Raising a lower bound with T1 and T2 operators, a few at a time: 6 electrons in 6 orbitals of dioxirane with its C–H5 bond stretched to 1.20 Å

Dioxirane (CH₂O₂, SMILES C1OO1, with its heavy atoms numbered from the left), with its C–H5 bond stretched from 1.09 to 1.20 Å. Bond lengths in Å: O2–O3 1.40; C–O3 1.36. We keep 6 electrons in 6 localized RHF/6-31G* orbitals, and freeze the other 18. Filled in the mean field: 1 = σ(O2–O3), 2 = σ(C–O3), 3 = σ(C–H5). Empty: 4 = σ*(O2–O3), 5 = σ*(C–H5), 6 = σ*(C–O3).

Let a_p and b_p remove an up and a down electron from orbital p, and E_pq = a_p†a_q + b_p†b_q. Then H = Σ h_pq E_pq + ½ Σ (pq|rs) (E_pq E_rs − δ_qr E_ps) is defined by these rounded integrals, with h_pq = h_qp and (pq|rs) = (qp|rs) = (rs|pq). Any others are set to zero. That can drop small repulsion integrals, apart from their mean field, which we add to h. With that and the rounding, this H is only a model of the active space. Energies are in millihartree.
h11 = −3405, h22 = −3531, h33 = −2699, h44 = −2463, h55 = −1959, h66 = −2477, h12 = −387, h13 = 9, h14 = 249, h15 = −7, h16 = 35, h23 = −98, h24 = 93, h25 = −1, h26 = 107, h34 = −9, h35 = −302, h36 = −108, h45 = 8, h46 = −49, h56 = −65
(11|11) = 762, (11|22) = 548, (11|33) = 293, (11|44) = 700, (11|55) = 304, (11|66) = 493, (22|22) = 808, (22|33) = 375, (22|44) = 534, (22|55) = 383, (22|66) = 675, (33|33) = 675, (33|44) = 277, (33|55) = 620, (33|66) = 430, (44|44) = 702, (44|55) = 287, (44|66) = 478, (55|55) = 619, (55|66) = 435, (66|66) = 647
(12|12) = 34, (14|14) = 214, (16|16) = 19, (23|23) = 10, (24|24) = 27, (25|25) = 11, (26|26) = 171, (35|35) = 160, (36|36) = 27, (46|46) = 19, (56|56) = 25
(11|12) = 29, (11|13) = −15, (11|15) = 7, (11|16) = −43, (11|24) = −32, (11|25) = −13, (11|26) = −85, (11|35) = 58, (11|36) = 20, (11|46) = 10, (11|56) = 4, (22|12) = 47, (22|13) = −7, (22|14) = −137, (22|23) = 13, (22|24) = −16, (22|25) = −6, (22|26) = −97, (22|34) = 4, (22|35) = 90, (22|36) = 40, (22|45) = −4, (22|46) = 20, (22|56) = 20, (33|12) = 24, (33|13) = 12, (33|16) = 11, (33|23) = 9, (33|24) = −9, (33|25) = 21, (33|26) = 83, (33|35) = 15, (33|56) = 8, (44|12) = 11, (44|13) = −13, (44|15) = 8, (44|16) = −39, (44|24) = −21, (44|25) = −13, (44|26) = −106, (44|35) = 50, (44|36) = 18, (44|46) = 4, (44|56) = 6, (55|12) = 27, (55|13) = 10, (55|15) = −5, (55|16) = 12, (55|23) = 6, (55|24) = −11, (55|25) = 17, (55|26) = 82, (55|56) = 4, (66|12) = 44, (66|13) = −4, (66|14) = −95, (66|16) = 5, (66|23) = 10, (66|24) = −17, (66|26) = −18, (66|35) = 113, (66|36) = 23, (66|46) = 16, (66|56) = 7
(12|14) = −7, (12|16) = −9, (12|24) = −25, (12|26) = 14, (12|35) = 13, (12|46) = 17, (13|26) = 4, (14|24) = −16, (14|25) = 4, (14|26) = 83, (14|34) = −6, (14|36) = −11, (14|45) = 7, (14|46) = −30, (14|56) = −10, (15|26) = −4, (15|35) = 4, (16|24) = 15, (16|26) = 20, (16|35) = 7, (16|46) = −12, (23|25) = 9, (23|26) = 11, (23|35) = 9, (23|36) = 14, (23|56) = 12, (24|26) = −7, (24|35) = −5, (24|46) = −15, (25|26) = 12, (25|36) = 11, (25|56) = 14, (26|35) = 36, (26|36) = −5, (26|46) = −12, (26|56) = −7, (35|36) = 5, (35|56) = −6, (36|56) = 22

E₀ is the lowest energy of this finite-basis H for N↑ = 3 up and N↓ = 3 down electrons. Write u_p = a_p†a_p and d_p = b_p†b_p for the occupations. ⟨H⟩ is linear in the moments, the expectation values of normal-ordered products, which make up the reduced density matrices (RDMs). As H is real, we can take the state to be real, so that a product and its adjoint have the same moment. We also average every state over exchanging up and down, so that ⟨d1⟩ = ⟨u1⟩ and so on. Minimizing ⟨H⟩ over all values of the moments that meet a chosen set of necessary conditions is a semidefinite program, and gives a lower bound (the variational 2-RDM method, or bootstrap).

The N-representability conditions that we impose are:
- Sum rules: ⟨(N↑ − 3)X⟩ = ⟨(N↓ − 3)X⟩ = 0, where X is 1, a_p†a_q or b_p†b_q.
- The square O†O has ⟨O†O⟩ ≥ 0 for every real combination O of the operators in a chosen basis, so that their moment matrix ⟨A†B⟩ is positive semidefinite. It has a block for each way of changing N↑ and N↓, up to exchanging them: a†a (with b†b and 1), a†b, aa, ba, a†a†, a†b†, a and a†. Complete blocks give the P (pair), Q (hole pair) and G (particle–hole) conditions.

For a cubic operator O, the three-body terms cancel in the anticommutator {O†, O} = O†O + OO†, which we take as its square. So ⟨{O†, O}⟩ ≥ 0 is one more condition on the same moments (Erdahl). Cubic operators in the basis get blocks of their own, with entries ⟨{A†, B}⟩. The blocks are a†aa (with b†ba) and b†aa, which if complete give the T2 condition, and aaa and baa, which give T1.

This H is small enough to diagonalize, so we do that first. To make a trial state, we take the main kets of the exact lowest state, and optimize and round their amplitudes. This trial state, which we don't normalize, gives an upper bound. In its kets, pq creates the singlet pair a_p†b_q† + a_q†b_p†, and pp creates a_p†b_p†.
ψ = 1000|11 22 33⟩ − 127|22 33 44⟩ − 105|11 22 55⟩ − 84|11 33 66⟩ − 33|12 33 44⟩ − 22|14 26 33⟩ − 21|11 33 44⟩ − 17|11 26 35⟩ + 15|12 33 46⟩ + 14|33 44 66⟩ + 13|22 44 55⟩ − 12|11 22 66⟩ − 11|11 24 33⟩ − 9|11 25 36⟩ + 9|11 26 33⟩ + 9|11 33 46⟩ + 9|11 55 66⟩ + 7|22 33 46⟩ − 6|11 33 56⟩ + 6|14 22 36⟩ − 6|16 22 33⟩ − 6|22 33 66⟩ − 5|11 23 66⟩ − 4|11 22 56⟩ − 4|11 23 55⟩ − 4|11 33 55⟩ + 3|12 44 55⟩ − 3|13 22 44⟩ + 3|13 22 55⟩ + 3|14 33 66⟩ + 2|11 22 34⟩ − 2|11 22 35⟩ + 2|11 24 35⟩ + 2|11 35 66⟩ + 2|11 44 55⟩ − 2|12 46 55⟩ − 2|14 25 33⟩ + 2|14 26 55⟩ + 2|15 22 36⟩ + 2|15 26 33⟩ − 2|26 33 44⟩ + 2|26 35 44⟩ − 2|44 55 66⟩ − |11 26 55⟩ + |11 36 55⟩ − |11 46 55⟩ + |14 22 35⟩ − |14 22 56⟩ − |14 22 66⟩ + |14 35 66⟩ + |16 33 44⟩ + |22 44 66⟩ + |23 44 66⟩ + |24 33 66⟩ + |25 36 44⟩ + |33 44 56⟩
Its energy is U ≈ −12321.485, and its correlation energy, counted from its first ket, is 72. The orbitals hold 1.96, 1.98, 1.98, 0.04, 0.02 and 0.02 electrons. By the gap we mean U minus the lower bound, and by a gain or loss a rise or fall of the lower bound. We also use E₀ to judge our progress and decide when to stop.

We start with every linear and quadratic operator in the basis. The bound is then −12325.48.

At each step we look for single operators or small groups that would rule out the current minimizer, and shortlist them, mainly by cheap estimates that use ψ. We try each candidate by solving again, and keep the one that raises the bound most per operator. Those that we show or work through are picked afterwards: the winner, and a sample that favours large gains and violations. Choices are made before rounding, and ties or very near ties are broken arbitrarily. Gains, losses and computed bounds follow from the rounded gaps, so a very small gain or loss shows as zero. Moments, matrix entries, weights and other diagnostics are each rounded from unrounded values, so they can disagree in the last digits, or show as zero when small. Numbers are computed in floating point unless they are called proved. Proved bounds are rounded outwards, and the windows between them come from the printed numbers, as do percentages. By the minimizer we mean the optimal moments, taken near their analytic centre if they aren't unique.

In tables, O combines the new operators, and perhaps some already in the basis, so that its square has a negative average at the minimizer.

Steps 1 and 2, showing only what we keep:
step | gap | add | O | ⟨{O†, O}⟩ | in ψ | gain
1 | 3.99 | a4a2a1 | a4a2a1 | −0.00090 | 0.000016 | 0.14
2 | 3.85 | b2†a5a3 | b2†a5a3 | −0.00072 | 0.00030 | 0.09

The dual solution is a certificate: it writes ⟨H⟩ as the bound plus nonnegative terms, such as weighted squares. A term's slack is its value in ψ, so the slacks add up to the gap and show where the bound, or ψ, falls short. In a tight certificate, an operator's square can therefore have a large weight only if the operator nearly annihilates ψ. A certificate's split into squares isn't unique, so squares that we quote in different places can come from different splits.

Step 3. The gap is 3.76. We try 48 candidates, and show 4.
Slack in each block or other part of the certificate, leaving out any that rounds to zero: a†a 2.53, a†b 0.45, aa 0.04, ba 0.21, a†a† 0.10, a†b† 0.36, b†aa 0.06, aaa 0.01.
The off-diagonal moments that lower the minimizer's energy most, relative to ψ, are ⟨a1†b1†b4a4⟩ = −0.128 (−0.124 in ψ; coefficient 428 in ⟨H⟩, counting every term with this moment), ⟨a1†b2†b6a4⟩ = −0.040 (−0.036 in ψ; coefficient 332 in ⟨H⟩), ⟨a2†b2†b6a6⟩ = −0.087 (−0.083 in ψ; coefficient 342 in ⟨H⟩) and ⟨a2†b3†b5a6⟩ = −0.023 (−0.017 in ψ; coefficient 144 in ⟨H⟩).
Gains from some candidates: b3†a6a3 → 0.05; b5†a6a5 → 0.06; a5a3a2 and a6a3a2 → 0.04; b5a5a3 → 0.00.
A larger group can help where its members can't. So when progress is slow, we may also add many of a block's operators at once, and repeatedly drop those that the certificate needs least. Of the groups along the way that are small enough for one step (never over 14) and keep over 15% of the gain that the pruning starts with, we take the one that gains most per operator. Blocks that are hardly violated or lack fewer than four operators are left out. A dash means that the operators added gain too little to be worth pruning, or that pruning left no such group. In blocks a†aa, b†aa and baa the pruning starts from only 64 of the missing operators.
block | lowest eigenvalue if complete | missing operators | gain from all | group left by pruning | its gain | per operator
a†aa | −0.0055 | 306 | 3.60 | – | – | –
b†aa | −0.0033 | 89 | 2.79 | b1†a6a1, b1†a6a2, b2†a6a2, b4†a2a1, b4†a6a1, b4†a6a2, b5†a6a3, b6†a6a2, b6†a5a3, b6†a6a4 | 0.60 | 0.060
aaa | −0.0014 | 19 | 0.22 | a6a2a1, a5a4a1, a6a4a1, a6a4a2 | 0.07 | 0.018
baa | −0.0034 | 90 | 2.93 | b6a4a1, b6a6a1, b5a5a2, b6a6a2, b6a5a3, b5a6a3, b1a6a4, b3a6a5 | 0.55 | 0.069
We keep b6a4a1, b6a6a1, b5a5a2, b6a6a2, b6a5a3, b5a6a3, b1a6a4 and b3a6a5.

Steps 4 to 7, showing only what we keep:
step | gap | add | O | ⟨{O†, O}⟩ | in ψ | gain
4 | 3.21 | b3a3a2 | b6a6a2 − 0.5 b6a5a3 + 0.4 b1a6a4 + 0.2 b6a6a1 + 0.04 b3a3a2 | −0.00036 | 0.0012 | 0.12
5 | 3.09 | b2a6a1 | b6a4a1 − 0.9 b1a6a4 − 0.6 b6a6a2 − 0.4 b2a6a1 − 0.2 b6a6a1 | −0.00051 | 0.0011 | 0.08
6 | 3.01 | b4a4a2 | b6a4a1 + 0.2 b4a4a2 | −0.00050 | 0.00024 | 0.10
7 | 2.909 | b2a2a1 | b6a4a1 + 0.2 b4a4a2 − 0.2 b6a6a2 − 0.15 b6a6a1 − 0.02 b2a2a1 | −0.00013 | 0.00026 | 0.104

Step 8. The gap is 2.805. We try 49 candidates, and show 6.
Slack by part: a†a 1.68, a†b 0.25, aa 0.05, ba 0.14, a†a† 0.16, a†b† 0.22, baa 0.31.
Terms with most slack, taking at most one from each block: the square of u1 + d1 + 0.89 u4 − 3.17 + … with weight 110 has 0.5; the square of b6a6a2 − 0.9 b6a5a3 + 0.37 b3a6a5 + 0.35 b1a6a4 + … with weight 374 has 0.23.
Gains from some candidates: b3†a4a3 → 0.007; b5†a6a5 → 0.015; a6a2a1 → 0.030; b6a2a1 → 0.017; b1a4a1 → 0.021; b6a6a4 → 0.055.
We again add many operators at once and prune them. In blocks a†aa, b†aa and baa the pruning starts from only 64 of the missing operators.
block | lowest eigenvalue if complete | missing operators | gain from all | group left by pruning | its gain | per operator
a†aa | −0.0066 | 306 | 2.645 | – | – | –
b†aa | −0.0032 | 89 | 1.837 | b1†a2a1, b1†a4a1, b1†a6a2, b1†a6a4, b2†a2a1, b2†a6a1, b4†a4a1, b4†a6a1, b4†a4a2, b5†a6a3, b6†a6a1, b6†a4a2, b6†a6a2 | 0.341 | 0.026
aaa | −0.0015 | 19 | 0.269 | a6a2a1, a5a3a1, a4a3a2, a5a3a2, a6a3a2 | 0.129 | 0.026
baa | −0.0037 | 78 | 1.977 | b1a2a1, b6a2a1, b4a4a1, b1a6a1, b4a6a1, b1a4a2, b2a4a2, b2a6a2, b4a6a2 | 0.545 | 0.061
We keep b1a2a1, b6a2a1, b4a4a1, b1a6a1, b4a6a1, b1a4a2, b2a4a2, b2a6a2 and b4a6a2.

Steps 9 to 11, showing only what we keep:
step | gap | add | O | ⟨{O†, O}⟩ | in ψ | gain
9 | 2.260 | b6a6a4 | b1a4a2 − 0.8 b2a6a2 + 0.5 b1a6a1 + 0.3 b6a4a1 − 0.25 b2a4a2 + 0.03 b6a6a4 | −0.00016 | 0.00055 | 0.089
10 | 2.171 | b6a5a2 | b6a5a3 + 0.4 b4a6a2 + 0.2 b6a5a2 + 0.1 b5a5a2 + 0.07 b6a6a1 | −0.00011 | 0.00030 | 0.050
11 | 2.121 | b1a3a1 | b4a6a1 + 0.9 b4a4a1 + 0.53 b4a4a2 − 0.06 b1a2a1 + 0.026 b2a2a1 − 0.017 b1a3a1 | −0.00017 | 0.00046 | 0.049

Step 12. The gap is 2.072. We try 48 candidates, and show 8.
Terms with most slack: the square of a1†a4 + b1†b4 + 0.53 a2†a6 − 1.12 + … with weight 298 has 0.30; the square of b6a6a2 − 0.98 b6a5a3 + 0.53 b3a6a5 − 0.49 b5a6a3 + … with weight 263 has 0.18.
(a) The minimizer has ⟨u5d6⟩ = 0.0025 (0.0005 in ψ). For A = b5†a6a5, B = b2†a5a3 and C = b6†a6a5,
⟨{A†, A}⟩ = ⟨u5⟩ + ⟨u5u6⟩ − ⟨u5d5⟩ − ⟨u5d6⟩ = 0.0001
⟨{A†, B}⟩ = ⟨a2†b6†b3a5⟩ = −0.00043, ⟨{B†, B}⟩ = ⟨u2⟩ − ⟨u2d3⟩ − ⟨u2d5⟩ + ⟨u3u5⟩ = 0.0002
⟨{A†, C}⟩ = ⟨a5†a6⟩ − ⟨d5a5†a6⟩ − ⟨d6a5†a6⟩ = −0.0009, ⟨{B†, C}⟩ = ⟨a2†b6†b3a6⟩ = −0.0006, ⟨{C†, C}⟩ = ⟨u6⟩ + ⟨u5u6⟩ − ⟨u5d6⟩ − ⟨u6d6⟩ = 0.0025
So O = A + 0.9B + 0.5C has ⟨{O†, O}⟩ = −0.0013, against 0.00057 in ψ.
Adding b5†a6a5 and b6†a6a5 gains 0.069, and separately they gain 0.022 and 0.000.
(b) The minimizer has ⟨u2d5⟩ = 0.0098 (0.0110 in ψ) and ⟨u5⟩ = 0.0119 (0.0115 in ψ). For A = b5a3a2, B = b2a6a2 and C = b1a6a1,
⟨{A†, A}⟩ = 1 − ⟨u2⟩ − ⟨u3⟩ − ⟨u5⟩ + ⟨u2u3⟩ + ⟨u2d5⟩ + ⟨u3d5⟩ = 0.00002
⟨{A†, B}⟩ = ⟨a2†b6†b3a5⟩ = −0.00043, ⟨{B†, B}⟩ = 1 − 2⟨u2⟩ − ⟨u6⟩ + ⟨u2u6⟩ + ⟨u2d2⟩ + ⟨u2d6⟩ = 0.0009
⟨{A†, C}⟩ = 0, ⟨{B†, C}⟩ = ⟨a1†b1†b2a2⟩ = 0.0035, ⟨{C†, C}⟩ = 1 − 2⟨u1⟩ − ⟨u6⟩ + ⟨u1u6⟩ + ⟨u1d1⟩ + ⟨u1d6⟩ = 0.023
So O = A + 0.6B − 0.1C has ⟨{O†, O}⟩ = −0.00036, against 0.00017 in ψ.
Adding b5a3a2 gains 0.049.
Gains from other candidates: a5a3a2 and a6a3a2 → 0.082; b5a3a1 → 0.042; b5a4a1 → 0.036; b3a4a2 → 0.034; b3a6a3 → 0.046; b3a5a4 → 0.017.
We keep b5a3a2, which takes three electrons from σ(C–O3), σ(C–H5) and σ*(C–H5). Since b5a3a2 takes an electron from the nearly empty σ*(C–H5), and its adjoint puts an electron into the nearly full σ(C–O3), both nearly annihilate ψ, and its square averages to only 0.0002 there. The new certificate has b5a3a2 in the square of b2a6a2 + 0.8 b6a6a2 − 0.75 b1a4a2 + 0.55 b5a3a2 + …, with weight 99, and its cross terms with b5a3a2 supply all of the coefficient 88 of ⟨a3†b5†b6a6⟩ in ⟨H⟩.

Step 13. The gap is 2.023. We try 48 candidates, and show 4.
Off the diagonal, the energy is lowered most by ⟨a1†b2†b6a4⟩ = −0.0394 (−0.0364 in ψ; coefficient 332 in ⟨H⟩), ⟨a1†a2⟩ = 0.0063 (0.0056 in ψ; coefficient −1548 in ⟨H⟩) and ⟨a2†b3†b5a6⟩ = −0.021 (−0.017 in ψ; coefficient 144 in ⟨H⟩).
Gains from some candidates: a5a3a2 and a6a3a2 → 0.067; b4a2a1 → 0.031; b5a4a1 → 0.039; b1a3a2 → 0.040.
We again add many operators at once and prune them. In blocks a†aa, b†aa and baa the pruning starts from only 64 of the missing operators.
block | lowest eigenvalue if complete | missing operators | gain from all | group left by pruning | its gain | per operator
a†aa | −0.0064 | 306 | 1.863 | – | – | –
b†aa | −0.0030 | 89 | 1.139 | b1†a2a1, b1†a4a1, b1†a6a1, b1†a6a2, b2†a2a1, b2†a3a2, b4†a4a1, b4†a6a1, b4†a6a4, b5†a5a2, b5†a6a3, b6†a6a2, b6†a5a3, b6†a6a3 | 0.164 | 0.012
aaa | −0.0020 | 19 | 0.213 | a5a4a1, a6a4a1 | 0.054 | 0.027
baa | −0.0030 | 65 | 1.195 | b4a2a1, b1a6a2, b3a6a2, b3a5a3, b4a6a4, b6a6a5 | 0.237 | 0.040
We keep b1a3a2, which takes three electrons from σ(O2–O3), σ(C–O3) and σ(C–H5).

Step 14. The gap is 1.983. We try 48 candidates, and show 8.
(a) The minimizer has ⟨u1u5⟩ = 0.007 (0.011 in ψ) and ⟨u4⟩ = 0.0217 (0.0207 in ψ). For A = a5a4a1, B = a4a2a1 and C = a5a2a1,
⟨{A†, A}⟩ = 1 − ⟨u1⟩ − ⟨u4⟩ − ⟨u5⟩ + ⟨u1u4⟩ + ⟨u1u5⟩ + ⟨u4u5⟩ = −0.00010
⟨{A†, B}⟩ = ⟨a2†a5⟩ − ⟨u1a2†a5⟩ − ⟨u4a2†a5⟩ = −0.00024, ⟨{B†, B}⟩ = 1 − ⟨u1⟩ − ⟨u2⟩ − ⟨u4⟩ + ⟨u1u2⟩ + ⟨u1u4⟩ + ⟨u2u4⟩ = 0.0001
⟨{A†, C}⟩ = −⟨a2†a4⟩ + ⟨u1a2†a4⟩ + ⟨u5a2†a4⟩ = 0.0006, ⟨{B†, C}⟩ = −⟨a4†a5⟩ + ⟨u1a4†a5⟩ + ⟨u2a4†a5⟩ = 0.0009, ⟨{C†, C}⟩ = 1 − ⟨u1⟩ − ⟨u2⟩ − ⟨u5⟩ + ⟨u1u2⟩ + ⟨u1u5⟩ + ⟨u2u5⟩ = 0.007
So O = A + 0.8B − 0.2C has ⟨{O†, O}⟩ = −0.00067, against 0.00079 in ψ.
Adding a5a2a1 and a5a4a1 gains 0.007, and separately they gain 0.000 and 0.002.
(b) The minimizer has ⟨u1d5⟩ = 0.007 (0.011 in ψ). For A = b5a4a1 and B = b5a6a3,
⟨{A†, A}⟩ = 1 − ⟨u1⟩ − ⟨u4⟩ − ⟨u5⟩ + ⟨u1u4⟩ + ⟨u1d5⟩ + ⟨u4d5⟩ = −0.0004
⟨{A†, B}⟩ = ⟨a1†a4†a6a3⟩ = 0.0006, ⟨{B†, B}⟩ = 1 − ⟨u3⟩ − ⟨u5⟩ − ⟨u6⟩ + ⟨u3u6⟩ + ⟨u3d5⟩ + ⟨u5d6⟩ = 0.0008
So O = A − 0.4B has ⟨{O†, O}⟩ = −0.00075, against 0.00048 in ψ.
Adding b5a4a1 gains 0.040.
(c) The minimizer has ⟨u3d6⟩ = 0.0081 (0.0095 in ψ) and ⟨d3a2†a5⟩ = −0.0011 (−0.0001 in ψ; coefficient 84 in ⟨H⟩). For A = b3a6a2, B = b3a6a5 and C = b6a6a2,
⟨{A†, A}⟩ = 1 − ⟨u2⟩ − ⟨u3⟩ − ⟨u6⟩ + ⟨u2u6⟩ + ⟨u2d3⟩ + ⟨u3d6⟩ = 0.0001
⟨{A†, B}⟩ = −⟨a2†a5⟩ + ⟨u6a2†a5⟩ + ⟨d3a2†a5⟩ = −0.00047, ⟨{B†, B}⟩ = 1 − ⟨u3⟩ − ⟨u5⟩ − ⟨u6⟩ + ⟨u3d5⟩ + ⟨u3d6⟩ + ⟨u5u6⟩ = 0.0003
⟨{A†, C}⟩ = −⟨a3†a6⟩ + ⟨d2a3†a6⟩ + ⟨d6a3†a6⟩ = −0.0007, ⟨{B†, C}⟩ = ⟨a2†b6†b3a5⟩ = −0.0002, ⟨{C†, C}⟩ = 1 − ⟨u2⟩ − 2⟨u6⟩ + ⟨u2u6⟩ + ⟨u2d6⟩ + ⟨u6d6⟩ = 0.002
So O = A + 0.8B + 0.3C has ⟨{O†, O}⟩ = −0.00080, against 0.00086 in ψ.
Adding b3a6a2 gains 0.023.
Gains from other candidates: b5†a5a2 and b5†a6a2 → 0.018; b5†a6a5 and b6†a6a5 → 0.051; a5a3a2 and a6a3a2 → 0.066; b3a4a2 → 0.033; b4a5a3 → 0.038.
We keep b5a4a1, which takes three electrons from σ(O2–O3), σ*(O2–O3) and σ*(C–H5). Since b5a4a1 takes an electron from the nearly empty σ*(C–H5), and its adjoint puts an electron into the nearly full σ(O2–O3), both nearly annihilate ψ, and its square averages to only 0.0004 there. The new certificate has b5a4a1 in the square of b6a5a3 + 0.71 b5a4a1 − 0.66 b5a6a3 + 0.65 b3a6a5 + …, with weight 59.

Step 15. The gap is 1.943. We try 48 candidates, and show 9.
Slack by part: a†a 0.90, a†b 0.17, aa 0.04, ba 0.07, a†a† 0.06, a†b† 0.14, baa 0.56.
(a) The minimizer has ⟨u4⟩ = 0.0216 (0.0207 in ψ) and ⟨u6⟩ = 0.0109 (0.0101 in ψ). For A = b4a6a2, B = b2a6a4 and C = b1a6a1,
⟨{A†, A}⟩ = 1 − ⟨u2⟩ − ⟨u4⟩ − ⟨u6⟩ + ⟨u2u6⟩ + ⟨u2d4⟩ + ⟨u4d6⟩ = 0.00118
⟨{A†, B}⟩ = ⟨a2†b4†b2a4⟩ = −0.00122, ⟨{B†, B}⟩ = 1 − ⟨u2⟩ − ⟨u4⟩ − ⟨u6⟩ + ⟨u2d4⟩ + ⟨u2d6⟩ + ⟨u4u6⟩ = 0.00141
⟨{A†, C}⟩ = ⟨a1†b1†b4a2⟩ = −0.0014, ⟨{B†, C}⟩ = ⟨a1†b1†b4a2⟩ = −0.0014, ⟨{C†, C}⟩ = 1 − 2⟨u1⟩ − ⟨u6⟩ + ⟨u1u6⟩ + ⟨u1d1⟩ + ⟨u1d6⟩ = 0.023
So O = A + 0.9B + 0.1C has ⟨{O†, O}⟩ = −0.00018, against 0.00092 in ψ.
Adding b2a6a4 gains 0.034.
(b) The minimizer has ⟨u3d4⟩ = 0.0170 (0.0205 in ψ). For A = b4a5a3, B = b5a3a2, C = b5a6a3 and D = b5a5a2,
⟨{A†, A}⟩ = 1 − ⟨u3⟩ − ⟨u4⟩ − ⟨u5⟩ + ⟨u3u5⟩ + ⟨u3d4⟩ + ⟨u4d5⟩ = 0.00029
⟨{A†, B}⟩ = −⟨a2†b5†b4a5⟩ = −0.00039, ⟨{B†, B}⟩ = 1 − ⟨u2⟩ − ⟨u3⟩ − ⟨u5⟩ + ⟨u2u3⟩ + ⟨u2d5⟩ + ⟨u3d5⟩ = 0.00044
⟨{A†, C}⟩ = ⟨a4†b5†b6a5⟩ = 0.00018, ⟨{B†, C}⟩ = ⟨a2†a6⟩ − ⟨u3a2†a6⟩ − ⟨d5a2†a6⟩ = −0.00005, ⟨{C†, C}⟩ = 1 − ⟨u3⟩ − ⟨u5⟩ − ⟨u6⟩ + ⟨u3u6⟩ + ⟨u3d5⟩ + ⟨u5d6⟩ = 0.00082
⟨{A†, D}⟩ = ⟨a2†b5†b4a3⟩ = 0.00009, ⟨{B†, D}⟩ = −⟨a3†a5⟩ + ⟨u2a3†a5⟩ + ⟨d5a3†a5⟩ = 0.00061, ⟨{C†, D}⟩ = ⟨a2†a5†a6a3⟩ = −0.00362, ⟨{D†, D}⟩ = 1 − ⟨u2⟩ − 2⟨u5⟩ + ⟨u2u5⟩ + ⟨u2d5⟩ + ⟨u5d5⟩ = 0.0200
So O = A + 0.8B − 0.8C − 0.2D has ⟨{O†, O}⟩ = −0.00034, against 0.00059 in ψ.
Adding b4a5a3 gains 0.045.
Gains from other candidates: b5†a6a5 and b6†a6a5 → 0.045; b4a2a1 → 0.030; b1a4a1 → 0.012; b5a6a1 and b5a6a2 → 0.050; b2a3a2 → 0.037; b5a4a2 → 0.027; b3a6a3 → 0.035.
We keep b4a5a3, which takes three electrons from σ(C–H5), σ*(O2–O3) and σ*(C–H5).

Step 16. The gap is 1.898. We try 49 candidates, and show 13.
(a) The minimizer has ⟨u3d6⟩ = 0.0085 (0.0095 in ψ) and ⟨u6⟩ = 0.0109 (0.0101 in ψ). For A = b6a5a3, B = b5a5a2, C = b2a3a2 and D = b1a3a2,
⟨{A†, A}⟩ = 1 − ⟨u3⟩ − ⟨u5⟩ − ⟨u6⟩ + ⟨u3u5⟩ + ⟨u3d6⟩ + ⟨u5d6⟩ = 0.000364
⟨{A†, B}⟩ = ⟨a2†b5†b6a3⟩ = −0.00222, ⟨{B†, B}⟩ = 1 − ⟨u2⟩ − 2⟨u5⟩ + ⟨u2u5⟩ + ⟨u2d5⟩ + ⟨u5d5⟩ = 0.0201
⟨{A†, C}⟩ = −⟨a2†b2†b6a5⟩ = 0.0105, ⟨{B†, C}⟩ = ⟨a2†b3†b5a5⟩ = 0.005, ⟨{C†, C}⟩ = 1 − 2⟨u2⟩ − ⟨u3⟩ + ⟨u2u3⟩ + ⟨u2d2⟩ + ⟨u2d3⟩ = 0.98
⟨{A†, D}⟩ = −⟨a1†b2†b5a6⟩ = −0.0060, ⟨{B†, D}⟩ = ⟨a1†b3†b5a5⟩ = −0.004, ⟨{C†, D}⟩ = −⟨a1†a2⟩ + ⟨d2a1†a2⟩ + ⟨d3a1†a2⟩ = 0.01, ⟨{D†, D}⟩ = 1 − ⟨u1⟩ − ⟨u2⟩ − ⟨u3⟩ + ⟨u1d2⟩ + ⟨u1d3⟩ + ⟨u2u3⟩ = 0.97
So O = A + 0.1B − 0.01C + 0.007D has ⟨{O†, O}⟩ = −0.000044, against 0.00021 in ψ.
Adding b2a3a2 gains 0.036.
(b) The minimizer has ⟨u1u5⟩ = 0.007 (0.011 in ψ) and ⟨d5a1†a2⟩ = −0.0011 (0.0001 in ψ; coefficient 108 in ⟨H⟩). For A = b5†a5a2, B = b5†a6a2 and C = b5†a5a1,
⟨{A†, A}⟩ = ⟨u5⟩ + ⟨u2u5⟩ − ⟨u2d5⟩ − ⟨u5d5⟩ = 0.0005
⟨{A†, B}⟩ = ⟨u2a5†a6⟩ − ⟨d5a5†a6⟩ = −0.0009, ⟨{B†, B}⟩ = ⟨u5⟩ + ⟨u2u6⟩ − ⟨u2d5⟩ − ⟨u5d6⟩ = 0.0005
⟨{A†, C}⟩ = ⟨u5a1†a2⟩ − ⟨d5a1†a2⟩ = 0.0010, ⟨{B†, C}⟩ = ⟨a1†a5†a6a2⟩ = 0.0002, ⟨{C†, C}⟩ = ⟨u5⟩ + ⟨u1u5⟩ − ⟨u1d5⟩ − ⟨u5d5⟩ = 0.0006
So O = A + 0.8B − 0.7C has ⟨{O†, O}⟩ = −0.0020, against 0.0013 in ψ.
Adding b5†a5a1, b5†a5a2 and b5†a6a2 gains 0.015, though none of them helps alone.
Gains from other candidates: a5a3a1, a5a3a2 and a6a3a2 → 0.051; a6a3a1, a5a3a2 and a6a3a2 → 0.043; a5a3a2 and a6a3a2 → 0.039; b1a4a1 → 0.014; b5a5a1 → 0.035; b4a3a2 → 0.021; b5a4a2 → 0.028; b1a6a2 → 0.038; b2a6a4 → 0.032; b1a6a5 → 0.045; b1a6a5 and b2a6a5 → 0.081.
We keep b1a6a5, which takes three electrons from σ(O2–O3), σ*(C–H5) and σ*(C–O3).

Step 17. The gap is 1.853. We try 48 candidates, and show 8.
add | O | ⟨{O†, O}⟩ | in ψ | gain
b5†a5a1, b5†a5a2, b5†a6a2 | b5†a5a2 − 0.8 b5†a5a1 + 0.8 b5†a6a2 | −0.0025 | 0.0014 | 0.016
a5a3a1, a5a4a1, a6a4a1 | a6a4a1 − 0.9 a5a4a1 − 0.3 a5a3a1 | −0.0014 | 0.00030 | 0.035
b1a4a1 | b5a4a1 + 0.6 b1a4a1 − 0.1 b2a4a2 | −0.00036 | 0.00048 | 0.015
b2a3a2 | b6a5a3 + b5a6a3 + 0.3 b5a5a2 − 0.02 b2a3a2 + 0.01 b1a3a2 | −0.00021 | 0.00073 | 0.036
b2a4a3 | b1a6a4 + 0.8 b6a2a1 − 0.8 b5a4a1 − 0.4 b2a6a1 + 0.2 b4a4a2 + 0.2 b2a4a3 | −0.00024 | 0.0014 | 0.019
b5a4a3 | b5a4a3 + 0.9 b4a5a3 | −0.00067 | 0.00083 | 0.004
b3a6a3 | b2a6a2 − 0.5 b1a4a2 − 0.3 b1a6a1 + 0.14 b2a4a2 − 0.13 b3a6a3 − 0.02 b6a6a4 | −0.000080 | 0.00042 | 0.029
b2a6a5 | b2a6a5 + b3a6a5 − 0.7 b6a5a3 + 0.5 b1a6a5 + 0.3 b6a5a2 | −0.00056 | 0.0015 | 0.036
We keep b2a3a2, which takes three electrons from σ(C–O3) and σ(C–H5).

Step 18. The gap is 1.817. We try 48 candidates, and show 9.
add | O | ⟨{O†, O}⟩ | in ψ | gain
b5†a5a1, b5†a5a2, b5†a6a2 | b5†a5a2 − 0.8 b5†a5a1 + 0.7 b5†a6a2 | −0.0019 | 0.0013 | 0.012
a5a4a1, a6a4a1 | a6a4a1 − 0.9 a5a4a1 | −0.0010 | 0.00030 | 0.019
a6a4a1, a6a4a2 | a6a4a1 + 0.8 a6a4a2 | −0.00020 | 0.000071 | 0.007
b1a4a1 | b5a4a1 + 0.6 b1a4a1 − 0.1 b2a4a2 | −0.00035 | 0.00048 | 0.017
b1a6a2 | (no short one found with round coefficients and a sizeable violation) | – | – | 0.040
b2a4a3 | b1a6a4 + 0.7 b6a2a1 − 0.7 b5a4a1 − 0.3 b2a6a1 + 0.2 b4a4a2 + 0.2 b2a4a3 | −0.00024 | 0.0012 | 0.019
b5a4a3 | b5a4a3 + 0.9 b4a5a3 | −0.00058 | 0.00083 | 0.005
b3a6a3 | b2a6a2 − 0.4 b1a4a2 − 0.3 b1a6a1 + 0.13 b2a4a2 − 0.13 b3a6a3 − 0.02 b6a6a4 | −0.000088 | 0.00042 | 0.031
b2a6a5 | b2a6a5 + b3a6a5 − 0.6 b6a5a3 + 0.5 b1a6a5 + 0.3 b6a5a2 | −0.00071 | 0.0015 | 0.038
We keep b1a6a2, which takes three electrons from σ(O2–O3), σ(C–O3) and σ*(C–O3).

Step 19. The gap is 1.777. We try 48 candidates, and show 8.
add | O | ⟨{O†, O}⟩ | in ψ | gain
b5†a5a1, b5†a5a2, b5†a6a2 | b5†a5a2 − 0.8 b5†a5a1 + 0.8 b5†a6a2 | −0.0017 | 0.0014 | 0.008
a5a3a1, a5a3a2, a6a3a2 | a5a3a2 + 0.9 a6a3a2 − 0.6 a5a3a1 | −0.0015 | 0.00032 | 0.031
b4a2a1 | b5a4a1 + 0.9 b4a2a1 − 0.2 b1a6a1 | −0.00046 | 0.00064 | 0.024
b1a4a1, b4a5a1, b5a6a2 | b5a4a1 + 0.4 b1a4a1 + 0.4 b4a5a1 + 0.2 b5a6a2 | −0.00062 | 0.00063 | 0.038
b5a5a1 | (no short one found with round coefficients and a sizeable violation) | – | – | 0.039
b5a4a3 | b5a4a3 + 0.9 b4a5a3 | −0.00039 | 0.00083 | 0.005
b3a6a3 | b2a6a2 − 0.2 b1a6a2 − 0.17 b1a6a1 − 0.13 b3a6a3 − 0.01 b6a6a4 − 0.006 b2a2a1 | −0.000082 | 0.00040 | 0.034
b2a6a5 | b2a6a5 + 0.9 b3a6a5 + 0.5 b1a6a5 − 0.4 b4a6a2 + 0.3 b6a5a2 | −0.00066 | 0.0018 | 0.039
We keep b5a5a1, which takes three electrons from σ(O2–O3) and σ*(C–H5).

Step 20. The gap is 1.738. We try 48 candidates, and show 9.
(a) The minimizer has ⟨u2u5⟩ = 0.0100 (0.0111 in ψ) and ⟨u2a5†a6⟩ = −0.0003 (0.0003 in ψ; coefficient 32 in ⟨H⟩). For A = a5a3a2, B = a6a3a2 and C = a5a3a1,
⟨{A†, A}⟩ = 1 − ⟨u2⟩ − ⟨u3⟩ − ⟨u5⟩ + ⟨u2u3⟩ + ⟨u2u5⟩ + ⟨u3u5⟩ = 0.0002
⟨{A†, B}⟩ = −⟨a5†a6⟩ + ⟨u2a5†a6⟩ + ⟨u3a5†a6⟩ = −0.00072, ⟨{B†, B}⟩ = 1 − ⟨u2⟩ − ⟨u3⟩ − ⟨u6⟩ + ⟨u2u3⟩ + ⟨u2u6⟩ + ⟨u3u6⟩ = 0.0004
⟨{A†, C}⟩ = −⟨a1†a2⟩ + ⟨u3a1†a2⟩ + ⟨u5a1†a2⟩ = 0.0004, ⟨{B†, C}⟩ = ⟨a1†a5†a6a2⟩ = 0.0002, ⟨{C†, C}⟩ = 1 − ⟨u1⟩ − ⟨u3⟩ − ⟨u5⟩ + ⟨u1u3⟩ + ⟨u1u5⟩ + ⟨u3u5⟩ = 0.0003
So O = A + 0.8B − 0.6C has ⟨{O†, O}⟩ = −0.0013, against 0.00026 in ψ.
Adding a5a3a1, a5a3a2 and a6a3a2 gains 0.025, though none of them helps alone.
(b) The minimizer has ⟨u3d6⟩ = 0.0085 (0.0095 in ψ) and ⟨u6⟩ = 0.0109 (0.0101 in ψ). For A = b3a6a5, B = b6a5a3, C = b3a5a2 and D = b6a5a2,
⟨{A†, A}⟩ = 1 − ⟨u3⟩ − ⟨u5⟩ − ⟨u6⟩ + ⟨u3d5⟩ + ⟨u3d6⟩ + ⟨u5u6⟩ = 0.00025
⟨{A†, B}⟩ = −⟨a3†b6†b3a6⟩ = 0.00008, ⟨{B†, B}⟩ = 1 − ⟨u3⟩ − ⟨u5⟩ − ⟨u6⟩ + ⟨u3u5⟩ + ⟨u3d6⟩ + ⟨u5d6⟩ = 0.00043
⟨{A†, C}⟩ = ⟨a2†a6⟩ − ⟨u5a2†a6⟩ − ⟨d3a2†a6⟩ = 0.00019, ⟨{B†, C}⟩ = ⟨a2†b3†b6a3⟩ = −0.00030, ⟨{C†, C}⟩ = 1 − ⟨u2⟩ − ⟨u3⟩ − ⟨u5⟩ + ⟨u2u5⟩ + ⟨u2d3⟩ + ⟨u3d5⟩ = 0.00084
⟨{A†, D}⟩ = −⟨a2†b6†b3a6⟩ = 0.00047, ⟨{B†, D}⟩ = −⟨a2†a3⟩ + ⟨u5a2†a3⟩ + ⟨d6a2†a3⟩ = −0.00036, ⟨{C†, D}⟩ = −⟨a3†a6⟩ + ⟨d2a3†a6⟩ + ⟨d5a3†a6⟩ = −0.00087, ⟨{D†, D}⟩ = 1 − ⟨u2⟩ − ⟨u5⟩ − ⟨u6⟩ + ⟨u2u5⟩ + ⟨u2d6⟩ + ⟨u5d6⟩ = 0.0044
So O = A − 0.8B − 0.7C − 0.3D has ⟨{O†, O}⟩ = −0.00022, against 0.00056 in ψ.
Adding b3a5a2 gains 0.038.
Gains from other candidates: a5a3a2 and a6a3a2 → 0.012; b4a2a1 → 0.024; b4a3a2 → 0.027; b3a6a2 → 0.009; b3a6a3 → 0.028; b2a6a4 and b2a6a5 → 0.063; b2a6a5 → 0.031.
We keep b3a5a2, which takes three electrons from σ(C–O3), σ(C–H5) and σ*(C–H5).

Step 21. The gap is 1.700. We try 48 candidates, and show 10.
add | O | ⟨{O†, O}⟩ | in ψ | gain
a5a3a1, a5a3a2, a6a3a2 | a5a3a2 + 0.9 a6a3a2 − 0.5 a5a3a1 | −0.0012 | 0.00031 | 0.023
a5a4a1, a6a4a1 | a5a4a1 − a6a4a1 | −0.00092 | 0.00037 | 0.013
b3a3a1 | b6a5a3 + 0.14 b5a5a2 + 0.06 b5a5a1 + 0.014 b3a3a1 − 0.01 b2a3a2 + 0.005 b1a3a2 | −0.000047 | 0.00027 | 0.025
b6a4a2, b3a6a2 | b6a4a2 − b3a6a2 + 0.4 b6a6a1 | −0.00075 | 0.0015 | 0.019
b3a6a2 | b3a6a2 + 0.8 b3a5a2 − 0.7 b5a3a2 + 0.3 b6a6a2 + 0.2 b6a5a2 | −0.00048 | 0.0011 | 0.011
b1a5a3 | b1a5a3 − 0.5 b3a5a2 − 0.2 b6a5a2 − 0.1 b1a6a5 | −0.00044 | 0.00076 | 0.007
b2a5a3 | b5a3a2 − 0.9 b2a5a3 | −0.00035 | 0.00011 | 0.006
b5a5a3 | b5a6a3 − 0.6 b5a3a2 + 0.5 b5a5a3 + 0.23 b5a5a2 + 0.07 b5a5a1 − 0.01 b2a3a2 | −0.000073 | 0.00021 | 0.017
b3a6a3 | b3a5a2 + 0.6 b6a5a3 − 0.5 b3a6a5 + 0.3 b6a5a2 + 0.3 b4a5a3 + 0.22 b3a6a3 | −0.000082 | 0.00055 | 0.040
b2a6a4 | b4a6a2 + 0.9 b2a6a4 − 0.2 b2a6a1 − 0.2 b1a4a2 − 0.15 b4a4a2 + 0.03 b1a2a1 | −0.00047 | 0.00071 | 0.026
We keep b3a6a3, which takes three electrons from σ(C–H5) and σ*(C–O3).

Step 22. The gap is 1.660. We try 48 candidates, and show 5.
Gains from some candidates: b3†a4a1, b6†a6a1 and b6†a4a2 → 0.005; b5a4a3 → 0.005; b2a6a4 → 0.030; b2a6a4 and b2a6a5 → 0.062; b2a6a5 → 0.033.
We again add many operators at once and prune them. In blocks a†aa and b†aa the pruning starts from only 64 of the missing operators.
block | lowest eigenvalue if complete | missing operators | gain from all | group left by pruning | its gain | per operator
a†aa | −0.0031 | 306 | 1.500 | – | – | –
b†aa | −0.0020 | 89 | 0.792 | – | – | –
aaa | −0.00078 | 19 | 0.099 | a6a2a1, a5a3a1, a5a3a2, a6a3a2, a6a5a2 | 0.043 | 0.0086
baa | −0.0024 | 56 | 0.832 | b4a2a1, b2a5a3, b3a5a3, b5a5a3, b4a6a4, b6a6a5 | 0.203 | 0.034
We keep b4a2a1, b2a5a3, b3a5a3, b5a5a3, b4a6a4 and b6a6a5.
Along the way we also measured b4a2a1, b3a5a3 and b6a6a5 together, which would have gained 0.106. That is more per operator than our choice, but we passed them over for gaining too little in all.

At steps 1, 4 and 9 we also tried adding many operators at once and pruning them, but got no better small group. With 42 operators added, the bound is −12322.942 and the gap is 1.457. We stop here to keep the program small.

Gains from completing one block: a†aa → 1.297; b†aa → 0.637; aaa → 0.105; baa → 0.629.
Completing every cubic block would leave a gap of 0.159.

The sum-of-squares certificate for the conditions that we chose, rounded to rational numbers and verified in exact arithmetic, proves E₀ ≥ −12322.942. These are some of its main squares:
weight | operator | slack
682 | b2†b6 + 0.4 a2†a6 + 0.29 b1†b6 + 0.22 b1†b4 + … | 0.14
545 | b6a6a2 − 0.48 b6a5a3 + 0.35 b1a6a4 + 0.27 b6a6a1 + … | 0.07
323 | b4a4a1 − 0.79 b4a6a2 + 0.63 b6a5a3 + 0.49 b1a6a4 + … | 0.08
267 | b2a6a2 − 0.76 b3a5a3 − 0.49 b1a4a2 + 0.33 b6a2a1 + … | 0.10
145 | b4a6a1 + 0.69 b4a6a2 + 0.62 b3a6a5 − 0.48 b5a6a3 + … | 0.05
103 | b4a2a1 + 0.78 b1a4a2 − 0.71 b6a5a3 + 0.5 b1a6a4 + … | 0.04

With the trial state, we have proved −12322.942 ≤ E₀ ≤ −12321.484, a window of 1.458, or 2.0% of ψ's correlation energy. Our earlier diagonalization gave E₀ ≈ −12321.582, so the lower bound is off by 1.360 and the upper by 0.098.